Raising a lower bound with T1 and T2 operators, a few at a time: 5 electrons in 5 orbitals of the radical C#C[NH]

The radical C₂H₂N (SMILES C#C[NH], with its heavy atoms numbered from the left). Bond lengths in Å: C1–C2 1.24; C2–N 1.25. We keep 5 electrons in 5 atom-centred combinations of ROHF/def2-SVP orbitals of the doublet, and freeze the other 16. They are 1 = sp(C2→N), 2 = sp(N→C2), 3 = p(C2), 4 = p(N), 5 = p(C1).

Let a_p and b_p remove an up and a down electron from orbital p, and E_pq = a_p†a_q + b_p†b_q. Then H = Σ h_pq E_pq + ½ Σ (pq|rs) (E_pq E_rs − δ_qr E_ps) is defined by these rounded integrals, with h_pq = h_qp and (pq|rs) = (qp|rs) = (rs|pq). Any others are set to zero. That can drop small repulsion integrals. With that and the rounding, this H is only a model of the active space. Energies are in millihartree.
h11 = −2430, h22 = −2702, h33 = −2131, h44 = −2255, h55 = −1384, h12 = −732, h34 = −157, h35 = −133, h45 = 20
(11|11) = 838, (11|22) = 609, (11|33) = 649, (11|44) = 454, (11|55) = 308, (22|22) = 1032, (22|33) = 443, (22|44) = 730, (22|55) = 230, (33|33) = 654, (33|44) = 364, (33|55) = 351, (44|44) = 699, (44|55) = 206, (55|55) = 601
(12|12) = 18, (13|13) = 91, (14|14) = 6, (15|15) = 3, (23|23) = 3, (24|24) = 85, (34|34) = 7, (35|35) = 7
(11|12) = 30, (11|35) = −23, (22|12) = 8, (22|35) = −17, (22|45) = 13, (33|12) = 8, (33|34) = −11, (33|35) = −8, (44|12) = −8, (44|34) = −6, (44|35) = −12, (44|45) = 13, (55|12) = −2, (55|34) = −12, (55|35) = −4, (55|45) = 10
(12|34) = 7, (12|35) = −2, (12|45) = −2, (13|14) = 13, (13|15) = −13, (13|23) = 4, (13|24) = 27, (14|15) = −2, (14|23) = 3, (14|24) = 7, (15|24) = −5, (23|24) = 7, (24|25) = 2

E₀ is the lowest energy of this finite-basis H for N↑ = 3 up and N↓ = 2 down electrons. Write u_p = a_p†a_p and d_p = b_p†b_p for the occupations. ⟨H⟩ is linear in the moments, the expectation values of normal-ordered products, which make up the reduced density matrices (RDMs). As H is real, we can take the state to be real, so that a product and its adjoint have the same moment. Minimizing ⟨H⟩ over all values of the moments that meet a chosen set of necessary conditions is a semidefinite program, and gives a lower bound (the variational 2-RDM method, or bootstrap).

The N-representability conditions that we impose are:
- Sum rules: ⟨(N↑ − 3)X⟩ = ⟨(N↓ − 2)X⟩ = 0, where X is 1, a_p†a_q or b_p†b_q.
- The square O†O has ⟨O†O⟩ ≥ 0 for every real combination O of the operators in a chosen basis, so that their moment matrix ⟨A†B⟩ is positive semidefinite. It has a block for each way of changing N↑ and N↓: a†a (with b†b and 1), a†b, b†a, aa, ba, bb, a†a†, a†b†, b†b†, a, b, a† and b†. Complete blocks give the P (pair), Q (hole pair) and G (particle–hole) conditions.

For a cubic operator O, the three-body terms cancel in the anticommutator {O†, O} = O†O + OO†, which we take as its square. So ⟨{O†, O}⟩ ≥ 0 is one more condition on the same moments (Erdahl). Cubic operators in the basis get blocks of their own, with entries ⟨{A†, B}⟩. The blocks are a†aa (with b†ba), b†bb (with a†ba), a†bb and b†aa, which if complete give the T2 condition, and aaa, baa, bba and bbb, which give T1.

This H is small enough to diagonalize, so we do that first. To make a trial state, we take the main kets of the exact lowest state, and optimize and round their amplitudes. This trial state, which we don't normalize, gives an upper bound. In its kets, pq creates the singlet pair a_p†b_q† + a_q†b_p†, pp creates a_p†b_p†, and a lone p creates a_p†.
ψ = 200|12 44 5⟩ + 199|11 44 5⟩ − 184|22 33 4⟩ − 180|12 33 4⟩ + 174|12 34 5⟩ + 169|22 34 5⟩ + 165|22 44 5⟩ + 150|22 33 5⟩ + 134|11 34 5⟩ − 133|11 33 4⟩ − 128|22 35 4⟩ − 126|12 35 4⟩ + 122|12 33 5⟩ + 122|12 44 3⟩ + 115|11 44 3⟩ − 107|12 55 4⟩ + 104|22 44 3⟩ − 103|22 55 4⟩ − 99|11 35 4⟩ − 86|11 55 4⟩ + 78|11 33 5⟩ − 48|22 55 3⟩ − 40|12 55 3⟩ − 27|11 55 3⟩ + 18|13 24 5⟩ − 12|11 22 5⟩ − 9|24 33 1⟩ − 7|15 34 2⟩ − 7|33 44 5⟩ − 5|11 22 3⟩ + 4|11 22 4⟩ − 4|15 44 2⟩ − 4|24 55 1⟩ + 4|33 55 4⟩
Its energy is U ≈ −8318.298, and its correlation energy, counted from the determinant of its most occupied natural orbitals, is 57. The orbitals hold 0.92, 1.08, 0.98, 1.15 and 0.87 electrons. By the gap we mean U minus the lower bound, and by a gain or loss a rise or fall of the lower bound. We also use E₀ to judge our progress and decide when to stop.

We start with every linear and quadratic operator in the basis. The bound is then −8320.145.

At each step we look for single operators or small groups that would rule out the current minimizer, and shortlist them, mainly by cheap estimates that use ψ. We try each candidate by solving again, and keep the one that raises the bound most per operator. Those that we show or work through are picked afterwards: the winner, and a sample that favours large gains and violations. Choices are made before rounding, and ties or very near ties are broken arbitrarily. Gains, losses and computed bounds follow from the rounded gaps, so a very small gain or loss shows as zero. Moments, matrix entries, weights and other diagnostics are each rounded from unrounded values, so they can disagree in the last digits, or show as zero when small. Numbers are computed in floating point unless they are called proved. Proved bounds are rounded outwards, and the windows between them come from the printed numbers, as do percentages. By the minimizer we mean the optimal moments, taken near their analytic centre if they aren't unique.

The dual solution is a certificate: it writes ⟨H⟩ as the bound plus nonnegative terms, such as weighted squares. A term's slack is its value in ψ, so the slacks add up to the gap and show where the bound, or ψ, falls short. In a tight certificate, an operator's square can therefore have a large weight only if the operator nearly annihilates ψ. A certificate's split into squares isn't unique, so squares that we quote in different places can come from different splits.

Step 1. The gap is 1.847. We try 28 candidates, and show 6.
Slack in each block or other part of the certificate, leaving out any that rounds to zero: a†a 1.20, a†b 0.17, b†a 0.08, ba 0.14, bb 0.05, a†a† 0.07, a†b† 0.14.
The off-diagonal moments that lower the minimizer's energy most, relative to ψ, are ⟨a1†b3†b1a3⟩ = −0.014 (−0.010 in ψ; coefficient 182 in ⟨H⟩, counting every term with this moment), ⟨a2†b4†b2a4⟩ = −0.016 (−0.012 in ψ; coefficient 170 in ⟨H⟩) and ⟨b3†b5⟩ = 0.2379 (0.2366 in ψ; coefficient −266 in ⟨H⟩).
Gains from some candidates: a1†b4b1, a2†b4b2 and a4†b2b1 → 0.079; a4†b2b1 → 0.001; b1a2a1 and b4a4a1 → 0.021; b2a2a1, b3a4a1 and b4a4a2 → 0.071; b4a2a1 and b2a4a1 → 0.016; b2b1a2 and b4b2a4 → 0.028.
A larger group can help where its members can't. So when progress is slow, we may also add many of a block's operators at once, and repeatedly drop those that the certificate needs least. Of the groups along the way that are small enough for one step (never over 14) and keep over 15% of the gain that the pruning starts with, we take the one that gains most per operator. Blocks that are hardly violated or lack fewer than four operators are left out. A dash means that the operators added gain too little to be worth pruning, or that pruning left no such group. In blocks a†aa and b†bb the pruning starts from only 64 of the missing operators.
block | lowest eigenvalue if complete | missing operators | gain from all | group left by pruning | its gain | per operator
a†aa | −0.0027 | 175 | 1.741 | a1†a3a2, a2†a4a1, u2a3, u2a4, b1†b4a1, b1†b2a3, b2†b3a2, b2†b4a2, d2a3, b2†b1a4, d2a4 | 0.086 | 0.0078
b†bb | −0.0024 | 175 | 1.741 | – | – | –
a†bb | −0.0016 | 50 | 0.887 | a1†b2b1, a1†b4b1, a2†b4b2, a3†b3b1, a3†b4b1, a3†b5b1, a3†b3b2, a4†b2b1, a4†b3b1, a4†b3b2, a4†b4b2, a4†b5b2, a5†b4b1, a5†b3b2 | 0.209 | 0.015
b†aa | −0.0014 | 50 | 0.850 | b1†a4a1, b1†a3a2, b2†a3a1, b2†a4a1, b2†a3a2, b2†a4a2, b3†a2a1, b3†a4a3, b3†a5a4, b4†a2a1, b4†a4a3, b4†a5a3, b5†a4a3 | 0.201 | 0.015
baa | −0.0016 | 50 | 1.259 | b3a2a1, b4a2a1, b1a3a1, b2a3a1, b1a4a1, b2a4a1, b1a5a1, b1a3a2, b2a3a2, b1a4a2, b2a5a2, b4a4a3, b4a5a4 | 0.514 | 0.040
bba | −0.0018 | 50 | 1.237 | b3b1a1, b4b1a1, b3b2a1, b4b2a1, b3b1a2, b4b1a2, b2b1a3, b2b1a4, b4b3a4, b5b4a4 | 0.345 | 0.035
We keep b3a2a1, b4a2a1, b1a3a1, b2a3a1, b1a4a1, b2a4a1, b1a5a1, b1a3a2, b2a3a2, b1a4a2, b2a5a2, b4a4a3 and b4a5a4.

If a square averages to −v at the minimizer, forcing it up to zero should raise the bound by about kv²/2, where k is its stiffness. A new operator often gains more than that, since it allows other squares too. One extra solve gives the stiffness of every square: 1/k = gᵀ(∇²Φ)⁻¹g, where g is the gradient of that average with respect to the independent moments, and Φ = −μ Σ log det is the interior-point solver's barrier, summed over the blocks and scalar inequalities, at the central path's point with μ = gap/200.

Step 2. The gap is 1.333. We try 19 candidates, and show 10.
Slack by part: a†a 0.74, a†b 0.10, b†a 0.05, ba 0.11, bb 0.08, a†a† 0.02, a†b† 0.05, baa 0.18.
Terms with most slack, taking at most one from each block: the square of u1 + 0.91 u3 − 0.62 d2 − 1.2 + … with weight 260 has 0.26; the square of b4a2a1 + 0.87 b2a4a1 − 0.52 b1a4a2 − 0.27 b2a3a2 + … with weight 222 has 0.08.
(a) The minimizer has ⟨u2d2⟩ = 0.2666 (0.2678 in ψ). For A = b2b1a2, B = b4b2a4 and C = b3b1a4,
⟨{A†, A}⟩ = 1 − ⟨u2⟩ − ⟨d1⟩ − ⟨d2⟩ + ⟨u2d1⟩ + ⟨u2d2⟩ + ⟨d1d2⟩ = −0.00002
⟨{A†, B}⟩ = −⟨a2†b1†b4a4⟩ = −0.0036, ⟨{B†, B}⟩ = 1 − ⟨u4⟩ − ⟨d2⟩ − ⟨d4⟩ + ⟨u4d2⟩ + ⟨u4d4⟩ + ⟨d2d4⟩ = 0.128
⟨{A†, C}⟩ = ⟨a2†b2†b3a4⟩ = −0.0033, ⟨{B†, C}⟩ = ⟨b1†b3†b4b2⟩ = 0.185, ⟨{C†, C}⟩ = 1 − ⟨u4⟩ − ⟨d1⟩ − ⟨d3⟩ + ⟨u4d1⟩ + ⟨u4d3⟩ + ⟨d1d3⟩ = 0.293
So O = A + 0.13B − 0.07C has ⟨{O†, O}⟩ = −0.00026, against 0.00022 in ψ.
Adding b2b1a2, b3b1a4 and b4b2a4 would give the enlarged matrix the lowest eigenvalue −0.00025, whose eigenvector's square has stiffness 1300000, which suggests a gain of 0.041. They gain 0.054, and separately they gain 0.001, 0.000 and 0.000.
(b) The minimizer has ⟨u1d3⟩ = 0.2225 (0.2249 in ψ) and ⟨a2†b3†b1a4⟩ = 0.0099 (0.0081 in ψ; coefficient 54 in ⟨H⟩). For A = b3a2a1, B = b1a4a1, C = b2a4a2 and D = b1a4a2,
⟨{A†, A}⟩ = 1 − ⟨u1⟩ − ⟨u2⟩ − ⟨d3⟩ + ⟨u1u2⟩ + ⟨u1d3⟩ + ⟨u2d3⟩ = 0.001060
⟨{A†, B}⟩ = ⟨a2†b3†b1a4⟩ = 0.009853, ⟨{B†, B}⟩ = 1 − ⟨u1⟩ − ⟨u4⟩ − ⟨d1⟩ + ⟨u1u4⟩ + ⟨u1d1⟩ + ⟨u4d1⟩ = 0.21716
⟨{A†, C}⟩ = −⟨a1†b3†b2a4⟩ = 0.007224, ⟨{B†, C}⟩ = ⟨a1†b1†b2a2⟩ = 0.21642, ⟨{C†, C}⟩ = 1 − ⟨u2⟩ − ⟨u4⟩ − ⟨d2⟩ + ⟨u2u4⟩ + ⟨u2d2⟩ + ⟨u4d2⟩ = 0.23373
⟨{A†, D}⟩ = −⟨a1†b3†b1a4⟩ = 0.00413, ⟨{B†, D}⟩ = −⟨a1†a2⟩ + ⟨u4a1†a2⟩ + ⟨d1a1†a2⟩ = 0.13515, ⟨{C†, D}⟩ = −⟨b1†b2⟩ + ⟨u2b1†b2⟩ + ⟨u4b1†b2⟩ = 0.18210, ⟨{D†, D}⟩ = 1 − ⟨u2⟩ − ⟨u4⟩ − ⟨d1⟩ + ⟨u2u4⟩ + ⟨u2d1⟩ + ⟨u4d1⟩ = 0.2875
So O = A − 0.3B + 0.3C − 0.06D has ⟨{O†, O}⟩ = −0.000044, against 0.00014 in ψ.
Adding b2a4a2 would give eigenvalue −0.00040 and stiffness 410000, so we expect 0.033. It gains 0.064.
Gains from other candidates: b5a2a1 → 0.014; b1a5a2 → 0.006; b5a4a3 → 0.017; b3a5a3 → 0.031; b4a5a3 → 0.060; b5a5a3 → 0.013; b5a5a4 → 0.013; b2b1a2 → 0.001.
We keep b2a4a2, which takes three electrons from sp(N→C2) and p(N).

Step 3. The gap is 1.269. We try 17 candidates.
As a check, we then solve for each operator not yet in block baa, with these gains: b1a2a1 → 0.000; b2a2a1 → 0.000; b5a2a1 → 0.018; b3a3a1 → 0.000; b4a3a1 → 0.000; b5a3a1 → 0.000; b3a4a1 → 0.000; b4a4a1 → 0.000; b5a4a1 → 0.000; b2a5a1 → 0.012; b3a5a1 → 0.000; b4a5a1 → 0.000; b5a5a1 → 0.000; b3a3a2 → 0.000; b4a3a2 → 0.000; b5a3a2 → 0.000; b3a4a2 → 0.000; b4a4a2 → 0.000; b5a4a2 → 0.000; b1a5a2 → 0.010; b3a5a2 → 0.000; b4a5a2 → 0.000; b5a5a2 → 0.000; b1a4a3 → 0.000; b2a4a3 → 0.000; b3a4a3 → 0.029; b5a4a3 → 0.019; b1a5a3 → 0.000; b2a5a3 → 0.000; b3a5a3 → 0.031; b4a5a3 → 0.063; b5a5a3 → 0.014; b1a5a4 → 0.000; b2a5a4 → 0.000; b3a5a4 → 0.033; b5a5a4 → 0.023.
The best of these is also the best of our candidates. We keep b4a5a3, which takes three electrons from p(C2), p(N) and p(C1).

Step 4. The gap is 1.206. We try 33 candidates, and show 5.
Gains from some candidates: b2a2a1, b3a4a2 and b3a5a2 → 0.015; b5a2a1 → 0.021; b3a4a3 → 0.030; b3a5a4 → 0.020; b2b1a1 and b3b1a4 → 0.011.
We again add many operators at once and prune them. In blocks a†aa and b†bb the pruning starts from only 64 of the missing operators.
block | lowest eigenvalue if complete | missing operators | gain from all | group left by pruning | its gain | per operator
a†aa | −0.0022 | 175 | 1.101 | u3a2, u4a2, u5a2, d1a2, b1†b3a3, b1†b3a4, b1†b3a5, d2a2, b2†b3a3, b2†b4a3, b2†b4a4, b2†b4a5 | 0.140 | 0.012
b†bb | −0.0023 | 175 | 1.100 | a1†b3a3, a1†b5a3, a1†b3a4, a1†b4a4, a1†b3a5, a2†b3a3, a2†b4a3, a2†b3a4, a2†b4a4, a2†b3a5, a2†b4a5 | 0.098 | 0.0089
a†bb | −0.0010 | 50 | 0.495 | a1†b4b1, a1†b3b2, a1†b4b2, a2†b3b1, a2†b3b2, a2†b4b2, a3†b2b1, a3†b4b3, a3†b5b4, a4†b4b3, a4†b5b4, a5†b2b1, a5†b4b3 | 0.100 | 0.0077
b†aa | −0.0010 | 50 | 0.395 | b3†a3a1, b3†a4a1, b3†a5a1, b3†a3a2, b3†a4a2, b4†a3a1, b4†a3a2, b4†a4a2, b4†a5a2, b5†a4a1, b5†a3a2, b5†a5a2 | 0.114 | 0.010
baa | −0.0017 | 35 | 0.618 | b3a4a3, b3a5a3 | 0.134 | 0.067
bba | −0.0015 | 50 | 0.850 | b2b1a1, b2b1a2, b3b1a3, b3b2a3, b4b1a4, b5b1a4, b3b2a4, b4b2a4, b3b2a5 | 0.303 | 0.034
We keep b3a4a3 and b3a5a3.

Step 5. The gap is 1.072. We try 13 candidates, and show 8.
(a) The minimizer has ⟨u3d3⟩ = 0.1896 (0.1910 in ψ). For A = b3a4a3, B = b3a5a4, C = b1a4a1 and D = b2a4a2,
⟨{A†, A}⟩ = 1 − ⟨u3⟩ − ⟨u4⟩ − ⟨d3⟩ + ⟨u3u4⟩ + ⟨u3d3⟩ + ⟨u4d3⟩ = 0.12523
⟨{A†, B}⟩ = ⟨a3†a5⟩ − ⟨u4a3†a5⟩ − ⟨d3a3†a5⟩ = −0.20990, ⟨{B†, B}⟩ = 1 − ⟨u4⟩ − ⟨u5⟩ − ⟨d3⟩ + ⟨u4u5⟩ + ⟨u4d3⟩ + ⟨u5d3⟩ = 0.35214
⟨{A†, C}⟩ = ⟨a1†b1†b3a3⟩ = −0.00524, ⟨{B†, C}⟩ = −⟨a1†b1†b3a5⟩ = −0.0012, ⟨{C†, C}⟩ = 1 − ⟨u1⟩ − ⟨u4⟩ − ⟨d1⟩ + ⟨u1u4⟩ + ⟨u1d1⟩ + ⟨u4d1⟩ = 0.2173
⟨{A†, D}⟩ = ⟨a2†b2†b3a3⟩ = −0.00335, ⟨{B†, D}⟩ = −⟨a2†b2†b3a5⟩ = −0.0009, ⟨{C†, D}⟩ = ⟨a1†b1†b2a2⟩ = 0.2166, ⟨{D†, D}⟩ = 1 − ⟨u2⟩ − ⟨u4⟩ − ⟨d2⟩ + ⟨u2u4⟩ + ⟨u2d2⟩ + ⟨u4d2⟩ = 0.234
So O = A + 0.6B + 0.14C − 0.1D has ⟨{O†, O}⟩ = −0.00024, against 0.00035 in ψ.
Adding b3a5a4 would give eigenvalue −0.00046 and stiffness 330000, so we expect 0.035. It gains 0.064.
(b) The minimizer has ⟨u1d1⟩ = 0.1845 (0.1858 in ψ) and ⟨d1d2⟩ = 0.0002 (0.0006 in ψ). For A = b2b1a1 and B = b3b1a4,
⟨{A†, A}⟩ = 1 − ⟨u1⟩ − ⟨d1⟩ − ⟨d2⟩ + ⟨u1d1⟩ + ⟨u1d2⟩ + ⟨d1d2⟩ = 0.00001
⟨{A†, B}⟩ = ⟨a1†b2†b3a4⟩ = 0.0069, ⟨{B†, B}⟩ = 1 − ⟨u4⟩ − ⟨d1⟩ − ⟨d3⟩ + ⟨u4d1⟩ + ⟨u4d3⟩ + ⟨d1d3⟩ = 0.29
So O = A − 0.02B has ⟨{O†, O}⟩ = −0.00015, against 0.00013 in ψ.
Adding b2b1a1 and b3b1a4 would give eigenvalue −0.00015 and stiffness 1500000, so we expect 0.017. They gain 0.014, though neither helps alone.
Gains from other candidates: b5a2a1 → 0.043; b2a5a1 → 0.029; b1a5a2 → 0.029; b5a4a3 → 0.017; b5a5a3 → 0.013; b5a5a4 → 0.029.
We keep b3a5a4, which takes three electrons from p(C2), p(N) and p(C1).

Step 6. The gap is 1.008. We try 14 candidates, and show 4.
Gains from some candidates: b2a5a1 → 0.043; b1a5a2 → 0.038; b5a5a4 → 0.026; b2b1a1 and b3b1a4 → 0.020.
We again add many operators at once and prune them. In blocks a†aa and b†bb the pruning starts from only 64 of the missing operators.
block | lowest eigenvalue if complete | missing operators | gain from all | group left by pruning | its gain | per operator
a†aa | −0.0018 | 175 | 0.903 | – | – | –
b†bb | −0.0019 | 175 | 0.903 | a1†b3a3, a1†b5a3, a1†b3a4, a1†b4a4, a1†b3a5, a2†b3a3, a2†b4a3, a2†b3a4, a2†b4a4, a2†b3a5, a2†b4a5 | 0.045 | 0.0041
a†bb | −0.0010 | 50 | 0.415 | a1†b4b1, a1†b3b2, a1†b4b2, a2†b3b1, a2†b4b1, a2†b4b2, a3†b2b1, a3†b4b3, a3†b5b4, a4†b2b1, a4†b4b3, a4†b5b4, a5†b2b1, a5†b4b3 | 0.107 | 0.0076
b†aa | −0.0011 | 50 | 0.255 | b3†a3a1, b3†a4a1, b3†a5a1, b3†a3a2, b3†a4a2, b4†a3a1, b4†a3a2, b4†a4a2, b4†a5a2, b5†a4a1, b5†a3a2 | 0.058 | 0.0053
baa | −0.0017 | 32 | 0.420 | b1a2a1, b2a2a1, b3a3a1, b4a3a1, b3a4a1, b2a5a1, b3a5a1, b4a5a1, b3a3a2, b4a4a2, b3a5a2, b5a5a2, b5a5a3 | 0.220 | 0.017
bba | −0.0012 | 50 | 0.689 | b2b1a1, b2b1a2, b3b1a3, b3b2a3, b4b2a3, b4b1a4, b3b2a4, b4b2a4, b5b2a4, b4b1a5, b3b2a5 | 0.328 | 0.030
We keep b2a5a1, which takes three electrons from sp(C2→N), sp(N→C2) and p(C1).

Step 7. The gap is 0.965. We try 32 candidates, and show 6.
The minimizer has ⟨d1d2⟩ = 0.0001 (0.0006 in ψ). For A = b2b1a2 and B = b5b2a3,
⟨{A†, A}⟩ = 1 − ⟨u2⟩ − ⟨d1⟩ − ⟨d2⟩ + ⟨u2d1⟩ + ⟨u2d2⟩ + ⟨d1d2⟩ = −0.00005
⟨{A†, B}⟩ = −⟨a2†b1†b5a3⟩ = −0.0036, ⟨{B†, B}⟩ = 1 − ⟨u3⟩ − ⟨d2⟩ − ⟨d5⟩ + ⟨u3d2⟩ + ⟨u3d5⟩ + ⟨d2d5⟩ = 0.30
So O = A + 0.01B has ⟨{O†, O}⟩ = −0.000092, against 0.00026 in ψ.
Adding b2b1a2 and b5b2a3 would give eigenvalue −0.000095 and stiffness 1500000, so we expect 0.007. They gain 0.006, and separately they gain 0.002 and 0.000.
Other candidates:
add | lowest eigenvector of the enlarged matrix | eigenvalue −v | eigenvector's square in ψ | k | kv²/2 | gain
b5a2a1 | 0.7 b5a2a1 − 0.4 b1a4a1 + 0.3 b4a2a1 + 0.3 b1a3a2 + … | −0.00038 | 0.00013 | 240000 | 0.017 | 0.029
b1a5a2 | 0.4 b2a5a1 − 0.4 b1a5a2 + 0.4 b1a3a2 − 0.3 b2a3a2 + … | −0.00017 | 0.000074 | 330000 | 0.005 | 0.015
b5a5a4 | 0.7 b5a5a4 − 0.3 b2a3a2 + 0.3 b3a4a3 + 0.2 b2a5a2 + … | −0.00022 | 0.000083 | 480000 | 0.012 | 0.027
b2b1a1, b3b1a4 | b2b1a1 − 0.022 b3b1a4 | −0.00022 | 0.00013 | 1700000 | 0.041 | 0.031
b2b1a2, b4b2a4 | b2b1a2 + 0.024 b4b2a4 | −0.00012 | 0.00024 | 1500000 | 0.011 | 0.011
We keep b5a2a1, which takes three electrons from sp(C2→N), sp(N→C2) and p(C1).

Step 8. The gap is 0.936. We try 14 candidates, and show 5.
Terms with most slack: the square of u1 + 0.96 u3 − 0.77 d2 − 1.04 + … with weight 259 has 0.26; the square of b2a4a1 − 0.76 b1a4a2 + 0.64 b2a3a1 − 0.58 b1a3a2 + … with weight 206 has 0.06.
The minimizer has ⟨u1d1⟩ = 0.1845 (0.1858 in ψ) and ⟨d1d2⟩ = 0.0002 (0.0006 in ψ). For A = b2b1a1 and B = b3b2a3,
⟨{A†, A}⟩ = 1 − ⟨u1⟩ − ⟨d1⟩ − ⟨d2⟩ + ⟨u1d1⟩ + ⟨u1d2⟩ + ⟨d1d2⟩ = −0.00007
⟨{A†, B}⟩ = −⟨a1†b1†b3a3⟩ = 0.0048, ⟨{B†, B}⟩ = 1 − ⟨u3⟩ − ⟨d2⟩ − ⟨d3⟩ + ⟨u3d2⟩ + ⟨u3d3⟩ + ⟨d2d3⟩ = 0.22
So O = A − 0.02B has ⟨{O†, O}⟩ = −0.00017, against 0.00018 in ψ.
Adding b2b1a1 and b3b2a3 would give eigenvalue −0.00017 and stiffness 1600000, so we expect 0.023. They gain 0.022, and separately they gain 0.003 and 0.000.
Other candidates:
add | eigenvector | −v | in ψ | k | kv²/2 | gain
b1a5a2 | 0.5 b2a5a1 + 0.5 b5a2a1 − 0.4 b1a5a2 + 0.3 b1a3a2 + … | −0.00027 | 0.00012 | 350000 | 0.013 | 0.029
b5a5a4 | 0.7 b5a5a4 − 0.3 b2a3a2 + 0.2 b2a5a2 − 0.2 b1a5a1 + … | −0.00024 | 0.000081 | 480000 | 0.014 | 0.031
b2b1a1, b3b1a4 | b2b1a1 − 0.022 b3b1a4 | −0.00022 | 0.00013 | 1700000 | 0.041 | 0.036
b2b1a2 | b2b1a2 | −0.000031 | 0.00028 | 1500000 | 0.001 | 0.000
We keep b5a5a4, which takes three electrons from p(N) and p(C1). To see why b5a5a4 and b3a4a3 go together, note that b5a5a4|12 55 4⟩ = −b3a4a3|12 33 4⟩. These kets have amplitudes −107 and −180 in ψ, so they cancel in b5a5a4 + 0.59 b3a4a3. Its square averages to 0.00028 in ψ, against 0.045 for b5a5a4 alone. The new certificate has b5a5a4 in the square of b4a2a1 − 0.83 b5a5a4 − 0.79 b3a2a1 − 0.47 b3a4a3 + …, with weight 140.

Step 9. The gap is 0.905. We try 13 candidates, and show 6.
Slack by part: a†a 0.58, a†b 0.06, b†a 0.03, ba 0.02, bb 0.04, a†a† 0.01, a†b† 0.05, baa 0.12.
The minimizer has ⟨u1d1⟩ = 0.1846 (0.1858 in ψ) and ⟨d1d2⟩ = 0.0002 (0.0006 in ψ). For A = b2b1a1 and B = b3b1a4,
⟨{A†, A}⟩ = 1 − ⟨u1⟩ − ⟨d1⟩ − ⟨d2⟩ + ⟨u1d1⟩ + ⟨u1d2⟩ + ⟨d1d2⟩ = −0.00009
⟨{A†, B}⟩ = ⟨a1†b2†b3a4⟩ = 0.0065, ⟨{B†, B}⟩ = 1 − ⟨u4⟩ − ⟨d1⟩ − ⟨d3⟩ + ⟨u4d1⟩ + ⟨u4d3⟩ + ⟨d1d3⟩ = 0.29
So O = A − 0.02B has ⟨{O†, O}⟩ = −0.00023, against 0.00013 in ψ.
Adding b2b1a1 and b3b1a4 would give eigenvalue −0.00024 and stiffness 1700000, so we expect 0.049. They gain 0.039, and separately they gain 0.006 and 0.000.
Other candidates:
add | eigenvector | −v | in ψ | k | kv²/2 | gain
b1a5a2 | 0.5 b2a5a1 − 0.4 b1a5a2 + 0.4 b5a2a1 + 0.3 b1a3a2 + … | −0.00030 | 0.00011 | 330000 | 0.015 | 0.032
b5a4a3 | 0.6 b5a4a3 − 0.6 b5a5a4 − 0.5 b3a4a3 − 0.2 b4a2a1 + … | −0.00016 | 0.000049 | 520000 | 0.007 | 0.017
b2b1a1 | b2b1a1 | −0.000093 | 0.00028 | 1500000 | 0.006 | 0.006
b2b1a1, b3b2a3 | b2b1a1 − 0.022 b3b2a3 | −0.00020 | 0.00018 | 1600000 | 0.032 | 0.025
b2b1a1, b3b2a3, b4b1a4 | b2b1a1 − 0.022 b3b2a3 − 0.018 b4b1a4 | −0.00025 | 0.00014 | 1700000 | 0.053 | 0.042
We keep b1a5a2, which takes three electrons from sp(C2→N), sp(N→C2) and p(C1). Note that b2a5a1|12 34 5⟩ = b1a5a2|12 34 5⟩. So this ket of ψ is annihilated by b2a5a1 − b1a5a2. Its square averages to 0.0013 in ψ, against 0.27 for b2a5a1 alone. The new certificate has b1a5a2 in the square of b1a3a2 + 0.79 b2a5a1 + 0.75 b5a2a1 − 0.63 b1a5a2 + …, with weight 76.

Step 10. The gap is 0.873. We try 13 candidates, and show 6.
(a) The minimizer has ⟨d1d2⟩ = 0.0002 (0.0006 in ψ). For A = b2b1a2 and B = b3b2a4,
⟨{A†, A}⟩ = 1 − ⟨u2⟩ − ⟨d1⟩ − ⟨d2⟩ + ⟨u2d1⟩ + ⟨u2d2⟩ + ⟨d1d2⟩ = −0.00008
⟨{A†, B}⟩ = −⟨a2†b1†b3a4⟩ = −0.0061, ⟨{B†, B}⟩ = 1 − ⟨u4⟩ − ⟨d2⟩ − ⟨d3⟩ + ⟨u4d2⟩ + ⟨u4d3⟩ + ⟨d2d3⟩ = 0.31
So O = A + 0.02B has ⟨{O†, O}⟩ = −0.00020, against 0.00016 in ψ.
Adding b2b1a2 and b3b2a4 would give eigenvalue −0.00020 and stiffness 1800000, so we expect 0.036. They gain 0.036, and separately they gain 0.005 and 0.000.
(b) The minimizer has ⟨u1d1⟩ = 0.1846 (0.1858 in ψ) and ⟨d1d2⟩ = 0.0002 (0.0006 in ψ). For A = b2b1a1 and B = b3b1a4,
⟨{A†, A}⟩ = 1 − ⟨u1⟩ − ⟨d1⟩ − ⟨d2⟩ + ⟨u1d1⟩ + ⟨u1d2⟩ + ⟨d1d2⟩ = −0.00009
⟨{A†, B}⟩ = ⟨a1†b2†b3a4⟩ = 0.0066, ⟨{B†, B}⟩ = 1 − ⟨u4⟩ − ⟨d1⟩ − ⟨d3⟩ + ⟨u4d1⟩ + ⟨u4d3⟩ + ⟨d1d3⟩ = 0.29
So O = A − 0.02B has ⟨{O†, O}⟩ = −0.00024, against 0.00013 in ψ.
Adding b2b1a1 and b3b1a4 would give eigenvalue −0.00024 and stiffness 1700000, so we expect 0.049. They gain 0.040, and separately they gain 0.006 and 0.000.
(c) The minimizer has ⟨d1d2⟩ = 0.0002 (0.0006 in ψ). For A = b2b1a2 and B = b4b1a4,
⟨{A†, A}⟩ = 1 − ⟨u2⟩ − ⟨d1⟩ − ⟨d2⟩ + ⟨u2d1⟩ + ⟨u2d2⟩ + ⟨d1d2⟩ = −0.00008
⟨{A†, B}⟩ = ⟨a2†b2†b4a4⟩ = −0.0043, ⟨{B†, B}⟩ = 1 − ⟨u4⟩ − ⟨d1⟩ − ⟨d4⟩ + ⟨u4d1⟩ + ⟨u4d4⟩ + ⟨d1d4⟩ = 0.17
So O = A + 0.03B has ⟨{O†, O}⟩ = −0.00019, against 0.00016 in ψ.
Adding b2b1a2 and b4b1a4 would give eigenvalue −0.00019 and stiffness 1800000, so we expect 0.032. They gain 0.033, and separately they gain 0.005 and 0.000.
Gains from other candidates: b5a4a3 → 0.015; b5a5a3 → 0.028; b2b1a1 → 0.006.
We keep b5a5a3, which takes three electrons from p(C2) and p(C1). Note that b5a5a3|12 55 3⟩ = −b3a4a3|12 33 4⟩. These kets have amplitudes −40 and −180 in ψ, so they cancel in b5a5a3 + 0.22 b3a4a3. Its square averages to 0.00012 in ψ, against 0.0070 for b5a5a3 alone. The new certificate has b5a5a3 in the square of b5a5a3 + 0.7 b3a2a1 + 0.44 b4a2a1 + 0.27 b3a4a3 + …, with weight 283.

Step 11. The gap is 0.845. We try 27 candidates, and show 6.
Gains from some candidates: b5a4a3 → 0.009; b2b1a1, b3b2a3 and b4b1a4 → 0.038; b2b1a1 and b3b1a4 → 0.036; b3b2a1, b4b1a2, b2b1a3 and b2b1a4 → 0.017; b2b1a2 → 0.004; b4b1a3, b4b1a4, b5b1a4 and b3b2a4 → 0.088.
We again add many operators at once and prune them. In blocks a†aa and b†bb the pruning starts from only 64 of the missing operators.
block | lowest eigenvalue if complete | missing operators | gain from all | group left by pruning | its gain | per operator
a†aa | −0.0015 | 175 | 0.746 | d1a2, b1†b3a3, b1†b3a4, b1†b3a5, b2†b4a3, b2†b4a4, b2†b4a5, d3a2 | 0.036 | 0.0045
b†bb | −0.0016 | 175 | 0.743 | – | – | –
a†bb | −0.00085 | 50 | 0.385 | a1†b2b1, a2†b2b1, a3†b4b1, a3†b3b2, a3†b4b2, a4†b3b1, a4†b3b2, a5†b4b1, a5†b3b2, a5†b4b2 | 0.135 | 0.014
b†aa | −0.00089 | 50 | 0.165 | b3†a3a1, b3†a4a1, b3†a5a1, b3†a3a2, b3†a4a2, b4†a3a1, b4†a3a2, b4†a4a2, b4†a5a2, b5†a4a1, b5†a3a2, b5†a5a2 | 0.078 | 0.0065
baa | −0.0014 | 27 | 0.257 | b1a2a1, b2a2a1, b3a3a1, b4a3a1, b5a3a1, b4a4a1, b4a5a1, b5a5a1, b3a3a2, b4a4a2, b5a4a2, b3a5a2, b4a5a2, b5a5a2 | 0.148 | 0.011
bba | −0.0010 | 50 | 0.564 | b2b1a1, b2b1a2, b3b1a3, b3b2a3, b4b2a3, b4b1a4, b3b2a4, b4b2a4, b5b2a4, b4b1a5, b3b2a5 | 0.322 | 0.029
We keep b2b1a1, b2b1a2, b3b1a3, b3b2a3, b4b2a3, b4b1a4, b3b2a4, b4b2a4, b5b2a4, b4b1a5 and b3b2a5.

Step 12. The gap is 0.523. We try 22 candidates, and show 9.
Terms with most slack: the square of u1 − 0.81 d2 + 0.75 u3 − 0.87 + … with weight 321 has 0.20.
add | eigenvector | −v | in ψ | k | kv²/2 | gain
b5a4a3 | 0.5 b5a4a3 − 0.5 b3a4a3 − 0.4 b5a5a4 − 0.3 b3a5a3 + … | −0.000073 | 0.000030 | 820000 | 0.002 | 0.004
b4b3a2 | 0.7 b4b1a4 − 0.5 b3b2a4 + 0.4 b2b1a1 + 0.021 b4b3a2 + … | −0.000021 | 0.000035 | 16000000 | 0.004 | 0.007
b5b2a3 | 0.8 b2b1a1 + 0.4 b2b1a2 + 0.3 b3b2a5 − 0.1 b5b2a3 + … | −0.000079 | 0.000022 | 2200000 | 0.007 | 0.020
b5b2a3, b3b1a4 | 0.5 b4b1a5 − 0.4 b3b2a5 + 0.3 b3b2a4 + 0.3 b2b1a2 + … | −0.00027 | 0.000067 | 660000 | 0.024 | 0.052
b3b1a4 | 0.7 b2b1a2 + 0.6 b2b1a1 − 0.2 b4b2a3 − 0.1 b3b1a4 + … | −0.00011 | 0.000060 | 2400000 | 0.015 | 0.023
b3b1a4, b4b2a5, b5b2a5 | 0.4 b5b2a5 − 0.4 b3b2a4 − 0.4 b5b2a4 + 0.3 b3b1a4 + … | −0.00044 | 0.000044 | 370000 | 0.036 | 0.096
b3b1a4, b5b2a5 | 0.4 b3b2a3 − 0.4 b5b2a5 + 0.4 b3b2a4 + 0.3 b4b1a5 + … | −0.00028 | 0.000052 | 620000 | 0.024 | 0.061
b5b1a4 | 0.6 b4b1a4 + 0.4 b4b1a5 − 0.4 b3b2a4 + 0.3 b5b1a4 + … | −0.00014 | 0.000061 | 1200000 | 0.012 | 0.023
b5b2a5 | 0.7 b2b1a1 + 0.4 b2b1a2 + 0.3 b4b1a4 + 0.2 b5b2a5 + … | −0.00012 | 0.000034 | 2500000 | 0.018 | 0.037
We keep b5b2a5, which takes three electrons from sp(N→C2) and p(C1).

Step 13. The gap is 0.486. We try 21 candidates, and show 7.
add | eigenvector | −v | in ψ | k | kv²/2 | gain
b5a4a3 | 0.5 b5a4a3 − 0.4 b3a4a3 − 0.3 b3a5a3 − 0.3 b4a2a1 + … | −0.000049 | 0.000025 | 1400000 | 0.002 | 0.005
b4b3a1 | 0.8 b4b1a4 − 0.5 b3b2a4 + 0.3 b2b1a1 − 0.02 b4b3a1 + … | −0.000022 | 0.000038 | 8500000 | 0.002 | 0.005
b5b2a3, b3b1a4, b4b2a5 | 0.4 b4b1a5 + 0.3 b3b2a4 − 0.3 b3b2a5 − 0.3 b3b1a4 + … | −0.00039 | 0.000050 | 490000 | 0.037 | 0.064
b3b1a4 | 0.5 b3b2a4 + 0.4 b2b1a2 + 0.4 b3b2a3 − 0.3 b3b1a4 + … | −0.00021 | 0.000061 | 730000 | 0.016 | 0.024
b3b1a4, b4b2a5 | 0.4 b5b2a5 − 0.4 b3b2a4 − 0.3 b5b2a4 + 0.3 b3b1a4 + … | −0.00035 | 0.000043 | 510000 | 0.031 | 0.059
b5b1a4 | 0.6 b4b1a4 + 0.5 b4b1a5 + 0.4 b5b1a4 − 0.3 b3b2a4 + … | −0.00015 | 0.000053 | 1100000 | 0.012 | 0.018
b5b1a5 | 0.4 b4b2a3 − 0.4 b5b2a5 − 0.4 b5b1a5 − 0.4 b2b1a1 + … | −0.000076 | 0.00010 | 1400000 | 0.004 | 0.005
We keep b3b1a4 and b4b2a5. The new certificate has b3b1a4 in the square of b2b1a1 + 0.87 b4b1a4 − 0.85 b4b2a3 − 0.73 b3b1a4 + …, with weight 47.

Step 14. The gap is 0.427. We try 20 candidates, and show 6.
Slack by part: a†a 0.250, a†b 0.035, b†a 0.016, ba 0.005, bb 0.016, a†b† 0.028, baa 0.053, bba 0.024.
Gains from some candidates: b5a4a3 → 0.003; b5b3a2 → 0.005; b5b1a3 → 0.002; b5b1a3 and b5b1a5 → 0.021; b5b2a3 → 0.005; b5b1a4 → 0.011.
We again add many operators at once and prune them. In blocks a†aa and b†bb the pruning starts from only 64 of the missing operators.
block | lowest eigenvalue if complete | missing operators | gain from all | group left by pruning | its gain | per operator
a†aa | −0.0010 | 175 | 0.328 | – | – | –
b†bb | −0.00093 | 175 | 0.325 | – | – | –
a†bb | −0.00051 | 50 | 0.071 | – | – | –
b†aa | −0.00048 | 50 | 0.059 | b1†a2a1, b3†a3a1, b3†a4a1, b3†a5a1, b3†a4a2, b4†a3a1, b4†a5a1, b4†a3a2, b4†a4a2, b4†a5a2, b5†a4a1, b5†a3a2, b5†a5a2 | 0.015 | 0.0012
baa | −0.00079 | 27 | 0.115 | b3a3a1, b5a3a1, b4a4a1, b5a4a1, b4a5a1, b5a5a1, b3a3a2, b3a4a2, b4a4a2, b3a5a2, b5a4a3, b2a5a3, b1a5a4 | 0.054 | 0.0042
bba | −0.00054 | 36 | 0.146 | b4b1a1, b5b1a1, b5b2a1, b3b1a2, b4b1a2, b3b2a2, b2b1a3, b5b1a3, b4b3a3, b5b3a3, b2b1a4, b5b1a5, b5b3a5, b5b4a5 | 0.059 | 0.0042
We keep b5b1a4, which takes three electrons from sp(C2→N), p(N) and p(C1).

In tables, O combines the new operators, and perhaps some already in the basis, so that its square has a negative average at the minimizer.

Steps 15 to 17, showing only what we keep:
step | gap | add | O | ⟨{O†, O}⟩ | in ψ | gain
15 | 0.416 | b4b3a2 | (no short one found with round coefficients and a sizeable violation) | – | – | 0.011
16 | 0.405 | b4b3a1, b5b3a1, b5b4a1, b5b4a2, b5b2a3 | (no short one found with round coefficients and a sizeable violation) | – | – | 0.042
17 | 0.363 | b3b1a5 | (no short one found with round coefficients and a sizeable violation) | – | – | 0.007

With 45 operators added, the bound is −8318.654 and the gap is 0.356. We stop here to keep the program small.

To judge what completing one block would gain, we can add up kv²/2 over the negative eigenvectors that it would have at the last minimizer:
block | lowest eigenvalue | Σ kv²/2 | gain
a†aa | −0.00060 | 0.23 | 0.258
b†bb | −0.00062 | 0.25 | 0.254
a†bb | −0.00031 | 0.020 | 0.044
b†aa | −0.00033 | 0.020 | 0.042
aaa | 0 | 0 | 0.000
baa | −0.00054 | 0.042 | 0.083
bba | −0.00036 | 0.034 | 0.075
bbb | 0 | 0 | 0.000
Completing every cubic block would leave a gap of 0.059.

To see which of the first 16 choices still matter, we take each out of the final basis in turn:
operators | gain when added | loss if removed now
b3a2a1, b4a2a1, b1a3a1, b2a3a1, b1a4a1, b2a4a1, b1a5a1, b1a3a2, b2a3a2, b1a4a2, b2a5a2, b4a4a3, b4a5a4 | 0.514 | 0.854
b2a4a2 | 0.064 | 0.073
b4a5a3 | 0.063 | 0.011
b3a4a3, b3a5a3 | 0.134 | 0.057
b3a5a4 | 0.064 | 0.016
b2a5a1 | 0.043 | 0.075
b5a2a1 | 0.029 | 0.021
b5a5a4 | 0.031 | 0.021
b1a5a2 | 0.032 | 0.046
b5a5a3 | 0.028 | 0.027
b2b1a1, b2b1a2, b3b1a3, b3b2a3, b4b2a3, b4b1a4, b3b2a4, b4b2a4, b5b2a4, b4b1a5, b3b2a5 | 0.322 | 0.489
b5b2a5 | 0.037 | 0.012
b3b1a4, b4b2a5 | 0.059 | 0.062
b5b1a4 | 0.011 | 0.032
b4b3a2 | 0.011 | 0.016
b4b3a1, b5b3a1, b5b4a1, b5b4a2, b5b2a3 | 0.042 | 0.044

The sum-of-squares certificate for the conditions that we chose, rounded to rational numbers and verified in exact arithmetic, proves E₀ ≥ −8318.654. These are some of its main squares:
weight | operator | slack
441 | b3a2a1 + 0.44 b4a4a3 + 0.36 b5a5a4 − 0.33 b1a3a2 + … | 0.010
398 | b4a2a1 + 0.34 b3a4a3 + 0.33 b5a5a3 + 0.3 b2a4a1 + … | 0.011
291 | b4b1a4 − 0.4 b3b2a4 − 0.27 b4b2a3 − 0.21 b5b2a5 + … | 0.007
230 | b1a3a2 − 0.73 b2a3a1 + 0.61 b2a4a1 + 0.46 b2a5a1 + … | 0.011
68 | b3b2a4 − 0.69 b4b2a4 − 0.64 b3b2a5 − 0.58 b4b2a3 + … | 0.006
48 | b3b2a3 − 0.66 b5b2a4 − 0.54 b3b1a5 − 0.53 b4b2a5 + … | 0.003
Note that b5a5a4|12 55 4⟩ = b4a4a3|12 44 3⟩. These kets have amplitudes −107 and 122 in ψ, so they cancel in b5a5a4 + 0.88 b4a4a3. Its square averages to 0.00073 in ψ, against 0.045 for b5a5a4 alone.

With the trial state, we have proved −8318.654 ≤ E₀ ≤ −8318.297, a window of 0.357, or 0.63% of ψ's correlation energy. Our earlier diagonalization gave E₀ ≈ −8318.334, so the lower bound is off by 0.320 and the upper by 0.037.